Boundary terms in a cluster bound for the spinless t–V model on the chain at n = 1/2

Spinless fermions move on an infinite one-dimensional lattice. The bonds are j–(j+1). Each site has two bonds.

  H = Σ_bonds [−t T_ij + V q_i q_j],

with T_ij = c†_i c_j + h.c. and q_i = n_i − ½. Here t = 1 and V = 3. There are n = 1/2 fermions per site, and e is the ground-state energy per site.

Take 7 consecutive sites, numbered 1 to 7. Which equalities between the means of equivalent operators raise its lower bound on e most, starting from equal weights?

Bounds are rounded outwards (lower ones down, upper ones up). Gaps and percentages come from the printed numbers.

Averaging a ground state over the lattice's symmetries keeps its energy and gives equivalent terms equal means. So if a cluster operator h has the same total coefficient, for each type of term, as one cell of H, then e = ⟨h⟩, which is at least the lowest level λ of h over all sectors of particle number. Particle–hole symmetry makes a chemical potential unnecessary. A cluster's means refer to the lowest state of h, or to a mixture if there are several. The cluster has the bonds 12 23 34 45 56 67. Equal weights give
  h = −(1/6)(T_12 + T_23 + T_34 + T_45 + T_56 + T_67) + 0.5(q_1 q_2 + q_2 q_3 + q_3 q_4 + q_4 q_5 + q_5 q_6 + q_6 q_7),
and e ≥ −1.1128. The largest sector has 35 states. Some of the means that should agree are (uncertified)
  T_12 0.772, T_23 0.414, T_34 0.560;
  q_1 q_2 −0.216, q_2 q_3 −0.139, q_3 q_4 −0.176.

Upper bounds come from trial states. Uncorrelated sites, filled at random, have energy 0. A Hartree–Fock state in a doubled cell (densities that differ by up to 0.70 on equivalent sites) gives e ≤ −1.0305. A matrix-product state of bond dimension 16 gives e ≤ −1.0468. A gap is the distance from a lower bound to −1.0468, relative to the energy 1.0468 gained over the uncorrelated sites.

If operators F and G are equivalent in the lattice, a multiple of F − G may be added to h, and the best one forces ⟨F⟩ = ⟨G⟩. Below, operators are averaged over the permutations generated by (1 7)(2 6)(3 5). For the five types of operator whose means disagree most, among simple ones on up to three orbitals, imposing just the most violated relation gives
  T_12 − T_23, with mean 0.358: e ≥ −1.0890;
  q_2 q_3 − q_1 q_2, with mean 0.077: e ≥ −1.0884;
  T_25 − T_14, with mean 0.076: e ≥ −1.1113;
  q_3 T_24 − q_2 T_13, with mean 0.035: e ≥ −1.1020;
  q_4 T_13 − q_3 T_46, with mean 0.031: e ≥ −1.1101.
Each step below makes such trials and keeps the best, reoptimizing all coefficients.
step | F | G | ⟨F⟩, ⟨G⟩ before | both after | lower bound | its rise as a share of the starting gap
1 | q_2 q_3 | q_1 q_2 | −0.139, −0.216 | −0.178 | −1.0884 | 37%
2 | T_12 | T_34 | 0.609, 0.503 | 0.543 | −1.0801 | 13%
3 | q_1 q_3 | q_3 q_5 | 0.116, 0.087 | 0.104 | −1.0765 | 5.5%
4 | q_1 T_24 | q_3 T_46 | 0.065, 0.053 | 0.058 | −1.0761 | 0.6%

Steps 3 and 4 bring in operators that h did not contain. Rounded to three decimals, the final certificate adds to h
  0.391(q_2 q_3 − q_1 q_2) + 0.172(T_12 − T_34) + 0.262(q_1 q_3 − q_3 q_5) + 0.066(q_1 T_24 − q_3 T_46).
With 0, 1, 2, … fermions the lowest levels are about 0.75, −0.16, −0.89, −1.076, −1.076, −0.89, −0.16, 0.75. The proved minimum gives e ≥ −1.0761.

Optimizing the weights of H's terms imposes 4 relations and gives −1.0759. Whole families add next to nothing to that. The trials were of T_ij, q_i q_j and q_k T_ij, alone and in combination.

The gap 0.0291 of the best bound splits among the terms of H by the difference of their uncertified means:
term | coefficient per site | mean in the bound | in the best trial state | part of the gap
T_ij | −1 | 0.5541 | 0.5233 | 0.031
q_i q_j | 3 | −0.1739 | −0.1745 | −0.002

Result: −1.0759 ≤ e ≤ −1.0468, a gap of 2.8%. The lower bound comes from optimizing the weights of H's terms, by a separate certificate that is not shown. The best mean-field energy found, −1.0305, is too high by 0.0163 to 0.0454.